Electrons at fillings 2/9, 2/5 and 3/5 of the lowest Landau level, above a metal gate

Spin-polarized electrons on the infinite plane are confined to the lowest Landau level, with ν particles per flux quantum. Lengths are in magnetic lengths ℓ, and energies in e²/ℓ. A metal plane at distance 1.5 gives each charge an opposite image. The pair potential is v(r) = 1/r − 1/√(r² + 9), with transform v̂(k) = 2π(1 − exp(−3k))/k. We bound ε, the least interaction energy per particle less the uniform mean field, in this projected model.

Bounds are rounded outwards: lower ones and their terms down, and upper ones (the trial states' energies) up. Gaps and percentages come from the printed numbers.

The guiding centres Rⱼ have a structure factor s = ⟨|Σⱼ exp(ik·Rⱼ)|²⟩/N ≥ 0, averaged over angles and without the mean density's peak. Write x = k² and [f] = ∫s f exp(−x/2) dx. A particle has on average aₘ = 2ν − 2(−1)ᵐ + [Lₘ] ≥ 0 partners of relative angular momentum m, with Laguerre's Lₘ(x). The statistics make aₘ = 0 for even m. Pairs of holes can't be negative in number either, so aₘ ≥ 8 − 4/ν for odd m. With U = v̂/(4π), ε = ε₀ + [U]/2, where ε₀ = −½∫U exp(−x/2) dx = −0.47437, rounded down. Since s ≥ 0, any W ≤ U has [W] ≤ [U]. A certificate is a W whose moment the constraints bound from below. Interval arithmetic proves each inequality for all x > 0.

Those are the pair constraints. For three-fermion operators O, ⟨O†O + OO†⟩ ≥ 0 gives matrix conditions on the same unknowns. T2 is for a pair with odd m and a hole with angular momentum j about it, up to some m + j. Its diagonal is aₘ/4 + [ψ] ≥ 1, where ψ = 2(i!/(i + l)!) xˡ Lᵢ⁽ˡ⁾(x)² exp(−x/2), i = min(m, j) and l = |m − j|. T1 is for three particles, up to some total angular momentum, and starts with 3a₁ + a₃ ≥ 16 − 16/(3ν).

ν = 2/9.
W = 0.469L₀ + 0.093L₁ + 0.026L₂ + 0.007L₃ = 0.595 − 0.166x + 0.047x²/2 − 0.007x³/6 ≤ U

x | 0.5 | 1 | 1.9 | 4 | 7.7 | 10 | 15
U | 0.6223 | 0.4751 | 0.3569 | 0.2494 | 0.1801 | 0.1581 | 0.1291
W | 0.5177 | 0.4513 | 0.3564 | 0.2323 | 0.1775 | 0.1183 | −0.5450

So [W] = 0.79 − 1.19ν + 0.093a₁ + 0.007a₃, and ε ≥ −0.47437 + 0.26277 = −0.21160.

ν = 2/5.
W = 0.4353L₀ + 0.0721L₁ + 0.0175L₂ + 0.0044L₃ = 0.5293 − 0.1203x + 0.0307x²/2 − 0.0044x³/6 ≤ U

x | 0.5 | 1 | 2 | 2.8 | 4 | 7.2 | 10 | 15
U | 0.6223 | 0.4751 | 0.3485 | 0.2968 | 0.2494 | 0.1863 | 0.1581 | 0.1291
W | 0.4729 | 0.4236 | 0.3442 | 0.2967 | 0.2468 | 0.1852 | 0.1280 | −0.2965

So [W] ≥ 0.34089 + 0.0589a₁ + 0.0044(3a₁ + a₃ − 8/3), and ε ≥ −0.47437 + 0.17044 = −0.30393.

ν = 3/5. Use the same certificate.

So [W] ≥ 0.22726 + 0.0589(a₁ − 4/3) + 0.0044(3a₁ + a₃ − 64/9), and ε ≥ −0.47437 + 0.11363 = −0.36074.

Upper bounds come from Hartree–Fock states. Uniform occupation gives νε₀, and each density wave adds its direct energy less its exchange. One crystal that converged poorly is left out.

State | ν = 2/9 | ν = 2/5 | ν = 3/5
uniform occupation | −0.1054 | −0.1897 | −0.2846
stripes | −0.1740 (period 4.6) | −0.2568 (period 4) | −0.3293 (period 4)
triangular Wigner crystal | −0.1955 | −0.2699 | −0.3380 (of holes)
triangular crystal of 2-particle bubbles | – | −0.2495 | −0.3244 (of holes)

Optimized lower bounds follow, first from the pair constraints up to a given m, and last with one group of them left out.

Constraints | ν = 2/9 | ν = 2/5 | ν = 3/5 | Time
s ≥ 0 alone | −0.4744 | −0.4744 | −0.4744 | –
m ≤ 1 | −0.2339 | −0.3108 | −0.3653 | 0.03 s
m ≤ 3 | −0.2111 | −0.3070 | −0.3628 | 0.03 s
m ≤ 5 | −0.2071 | −0.3053 | −0.3617 | 0.05 s
m ≤ 7 | −0.2068 | −0.3053 | −0.3617 | 0.05 s
m ≤ 11 | −0.2066 | −0.3046 | −0.3612 | 0.07 s
m ≤ 15 | −0.2065 | −0.3046 | −0.3612 | 0.1 s
m ≤ 19 | −0.2064 | −0.3046 | −0.3612 | 0.1 s
pairs and T1 to 15 | −0.2064 | −0.3028 | −0.3600 | 0.1 s
pairs and T2 to 4 | −0.2064 | −0.3046 | −0.3612 | 0.1 s
pairs and T2 to 10 | −0.2060 | −0.2975 | −0.3565 | 0.4 s
pairs and T1 to 15 and T2 to 16 | −0.2045 | −0.2964 | −0.3558 | 1.2 s
m ≤ 19 without the statistics' zeros | −0.2066 | −0.3068 | −0.3627 | –
m ≤ 19 without aₘ ≥ 0 | −0.2742 | −0.3200 | −0.3612 | –
m ≤ 19 without hole pairs | – | – | −0.3715 | –

With gaps relative to the best trial state's gain over uniform occupation:
At ν = 2/9, −0.2045 ≤ ε ≤ −0.1955 (10%); T1 and T2 close 17% of the gap that pairs leave.
At ν = 2/5, −0.2964 ≤ ε ≤ −0.2699 (33%); T1 and T2 close 24% of the gap that pairs leave.
At ν = 3/5, −0.3558 ≤ ε ≤ −0.3380 (33%); T1 and T2 close 23% of the gap that pairs leave.

The first amplitudes at the relaxations' optima are uncertified, and 0 means under 0.0005.

m | 1 | 3 | 5 | 7
pseudopotential Vₘ | 0.192 | 0.0696 | 0.0383 | 0.0250
ν = 2/9: aₘ with pair constraints | 0 | 0 | 0 | 3.39
with T1 and T2 | 0 | 0 | 1.14 | 0.95
in the best trial state | 0.03 | 0.31 | 1.03 | 1.64
ν = 2/5: aₘ with pair constraints | 0 | 2.04 | 4.31 | 0.15
with T1 and T2 | 0.06 | 3.00 | 1.73 | 0.73
in the best trial state | 0.58 | 2.01 | 2.11 | 1.28
ν = 3/5: aₘ with pair constraints | 1.33 | 2.70 | 4.21 | 1.43
with T1 and T2 | 1.37 | 3.33 | 2.49 | 1.82
in the best trial state | 1.72 | 2.67 | 2.74 | 2.19